Traces of powers of H for the cluster model in a field on a square

Each site has a spin ½ with Pauli matrices X, Y, Z, and a string is a product of these. From symmetries and four moments of the spectrum, bound the lowest eigenvalue E₀ of
  (a) H = −3X₁Z₂Z₄ − Z₁X₂Z₃ − Z₂X₃Z₄ − Z₁Z₃X₄ − Y₁ − 3Y₂ − 2Y₃ − 2Y₄
  (b) H = −3X₁Z₂Z₄ − 2Z₁X₂Z₃ − 3Z₂X₃Z₄ − 2Z₁Z₃X₄ − Y₁ − Y₂ − Y₃ − Y₄

Bounds are rounded outwards (lower ones down, upper ones up). Percentages come from the rounded numbers as printed.

(a) Let τ be the trace divided by 16, which picks out the constant term. Then τ(H) = 0 and τ(H²) = 9 + 1 + 1 + 1 + 1 + 9 + 4 + 4 = 30. The commuting pairs give
  2(−3X₁Z₂Z₄)(−Z₁X₂Z₃) = 6Y₁Y₂Z₃Z₄
  2(−3X₁Z₂Z₄)(−Z₂X₃Z₄) = 6X₁X₃
  2(−3X₁Z₂Z₄)(−Z₁Z₃X₄) = 6Y₁Z₂Z₃Y₄
  2(−3X₁Z₂Z₄)(−2Y₃) = 12X₁Z₂Y₃Z₄
  2(−Z₁X₂Z₃)(−Z₂X₃Z₄) = 2Z₁Y₂Y₃Z₄
  2(−Z₁X₂Z₃)(−Z₁Z₃X₄) = 2X₂X₄
  2(−Z₁X₂Z₃)(−2Y₄) = 4Z₁X₂Z₃Y₄
  2(−Z₂X₃Z₄)(−Z₁Z₃X₄) = 2Z₁Z₂Y₃Y₄
  2(−Z₂X₃Z₄)(−Y₁) = 2Y₁Z₂X₃Z₄
  2(−Z₁Z₃X₄)(−3Y₂) = 6Z₁Y₂Z₃X₄
  2(−Y₁)(−3Y₂) = 6Y₁Y₂
  2(−Y₁)(−2Y₃) = 4Y₁Y₃
  2(−Y₁)(−2Y₄) = 4Y₁Y₄
  2(−3Y₂)(−2Y₃) = 12Y₂Y₃
  2(−3Y₂)(−2Y₄) = 12Y₂Y₄
  2(−2Y₃)(−2Y₄) = 8Y₃Y₄
so H² = 30 + 6Y₁Y₂Z₃Z₄ + 6X₁X₃ + 6Y₁Z₂Z₃Y₄ + 12X₁Z₂Y₃Z₄ + 2Z₁Y₂Y₃Z₄ + 2X₂X₄ + 4Z₁X₂Z₃Y₄ + 2Z₁Z₂Y₃Y₄ + 2Y₁Z₂X₃Z₄ + 6Z₁Y₂Z₃X₄ + 6Y₁Y₂ + 4Y₁Y₃ + 4Y₁Y₄ + 12Y₂Y₃ + 12Y₂Y₄ + 8Y₃Y₄. Pairing equal strings, τ(H³) = 0 and τ(H⁴) = 30² + 6² + 6² + 6² + 12² + 2² + 2² + 4² + 2² + 2² + 6² + 6² + 4² + 4² + 12² + 12² + 8² = 1640.

By Samuelson's inequality, a value taken by a fraction w of a list is within √(variance·(1/w − 1)) of its mean. With w = 1/16, E₀ ≥ −√(30·15) = −15√2 ≥ −21.2133.

The string Z₁Z₂Z₃Z₄ anticommutes with every term, so −E₀ is a level of equal multiplicity, and E₀² fills at least 1/8 of the spectrum of H². For H², the variance is τ(H⁴) − τ(H²)². Here the mean is 30 and the variance is 1640 − 900 = 740. So E₀² ≤ 30 + √(740·7) = 30 + 2√1295, and E₀ ≥ −10.0982.

The best mixed state proportional to (H − b)² has as its energy the lower root of τ(H²)x² − τ(H³)x − τ(H²)². From 30x² − 900 = 0, E₀ ≤ −√30 ≤ −5.4772. To do better, start from the state with Y₁ = Y₂ = Y₃ = Y₄ = 1. With c = cos θ and s = sin θ, U = exp(iθG/2) has U†PU = cP + i·sPG if P anticommutes with G. Apply U in turn for
  G = X₁X₂Z₄, c₁ = 15/17, s₁ = −8/17
  G = Z₁X₃X₄, c₂ = 40/41, s₂ = −9/41
  G = Z₁X₂X₃, c₃ = 40/41, s₃ = −9/41
Only products of the fixed strings have nonzero means in the starting state, so ⟨X₁Z₂Z₄⟩ = −s₁ = 8/17, ⟨Z₁X₂Z₃⟩ = −c₂s₃ = 360/1681, ⟨Z₂X₃Z₄⟩ = 0, ⟨Z₁Z₃X₄⟩ = −s₂c₃ = 360/1681, ⟨Y₁⟩ = c₁c₂c₃ = 24000/28577, ⟨Y₂⟩ = c₁c₃ = 600/697, ⟨Y₃⟩ = c₂c₃ = 1600/1681, ⟨Y₄⟩ = c₁c₂ = 600/697. This gives ⟨H⟩ = −3·(8/17) − 360/1681 − 360/1681 − 24000/28577 − 3·(600/697) − 2·(1600/1681) − 2·(600/697) ≤ −8.8877.

Hence −10.0982 ≤ E₀ ≤ −8.8877, a gap of 14% of the trial energy's depth below the spectrum's mean (at 0). Numerically (uncertified) E₀ ≈ −9.0576, so the lower bound has 86% of the slack.

(b) Here τ(H²) = 9 + 4 + 9 + 4 + 1 + 1 + 1 + 1 = 30. The commuting pairs give
  2(−3X₁Z₂Z₄)(−2Z₁X₂Z₃) = 12Y₁Y₂Z₃Z₄
  2(−3X₁Z₂Z₄)(−3Z₂X₃Z₄) = 18X₁X₃
  2(−3X₁Z₂Z₄)(−2Z₁Z₃X₄) = 12Y₁Z₂Z₃Y₄
  2(−3X₁Z₂Z₄)(−Y₃) = 6X₁Z₂Y₃Z₄
  2(−2Z₁X₂Z₃)(−3Z₂X₃Z₄) = 12Z₁Y₂Y₃Z₄
  2(−2Z₁X₂Z₃)(−2Z₁Z₃X₄) = 8X₂X₄
  2(−2Z₁X₂Z₃)(−Y₄) = 4Z₁X₂Z₃Y₄
  2(−3Z₂X₃Z₄)(−2Z₁Z₃X₄) = 12Z₁Z₂Y₃Y₄
  2(−3Z₂X₃Z₄)(−Y₁) = 6Y₁Z₂X₃Z₄
  2(−2Z₁Z₃X₄)(−Y₂) = 4Z₁Y₂Z₃X₄
  2(−Y₁)(−Y₂) = 2Y₁Y₂
  2(−Y₁)(−Y₃) = 2Y₁Y₃
  2(−Y₁)(−Y₄) = 2Y₁Y₄
  2(−Y₂)(−Y₃) = 2Y₂Y₃
  2(−Y₂)(−Y₄) = 2Y₂Y₄
  2(−Y₃)(−Y₄) = 2Y₃Y₄
so H² = 30 + 12Y₁Y₂Z₃Z₄ + 18X₁X₃ + 12Y₁Z₂Z₃Y₄ + 6X₁Z₂Y₃Z₄ + 12Z₁Y₂Y₃Z₄ + 8X₂X₄ + 4Z₁X₂Z₃Y₄ + 12Z₁Z₂Y₃Y₄ + 6Y₁Z₂X₃Z₄ + 4Z₁Y₂Z₃X₄ + 2Y₁Y₂ + 2Y₁Y₃ + 2Y₁Y₄ + 2Y₂Y₃ + 2Y₂Y₄ + 2Y₃Y₄. Pairing equal strings, τ(H³) = 0 and τ(H⁴) = 30² + 12² + 18² + 12² + 6² + 12² + 8² + 4² + 12² + 6² + 4² + 2² + 2² + 2² + 2² + 2² + 2² = 1992.

With w = 1/16, E₀ ≥ −√(30·15) = −15√2 ≥ −21.2133.

The string Z₁Z₂Z₃Z₄ anticommutes with every term, so E₀² fills at least 1/8 of the spectrum of H². Here the mean is 30 and the variance is 1992 − 900 = 1092. So E₀² ≤ 30 + √(1092·7) = 30 + 14√39, and E₀ ≥ −10.8366.

From 30x² − 900 = 0, E₀ ≤ −√30 ≤ −5.4772. To do better, take the state with Z₁X₂Z₃ = Z₁Z₃X₄ = X₁Z₂Z₄ = Z₂X₃Z₄ = 1. Only products of the fixed strings have nonzero means, so ⟨Y₁⟩ = ⟨Y₂⟩ = ⟨Y₃⟩ = ⟨Y₄⟩ = 0. This gives ⟨H⟩ = −3 − 2 − 3 − 2 = −10.

Hence −10.8366 ≤ E₀ ≤ −10, a gap of 8.4% of the trial energy's depth below the spectrum's mean (at 0). Numerically E₀ ≈ −10.2750, so the lower bound has 67% of the slack.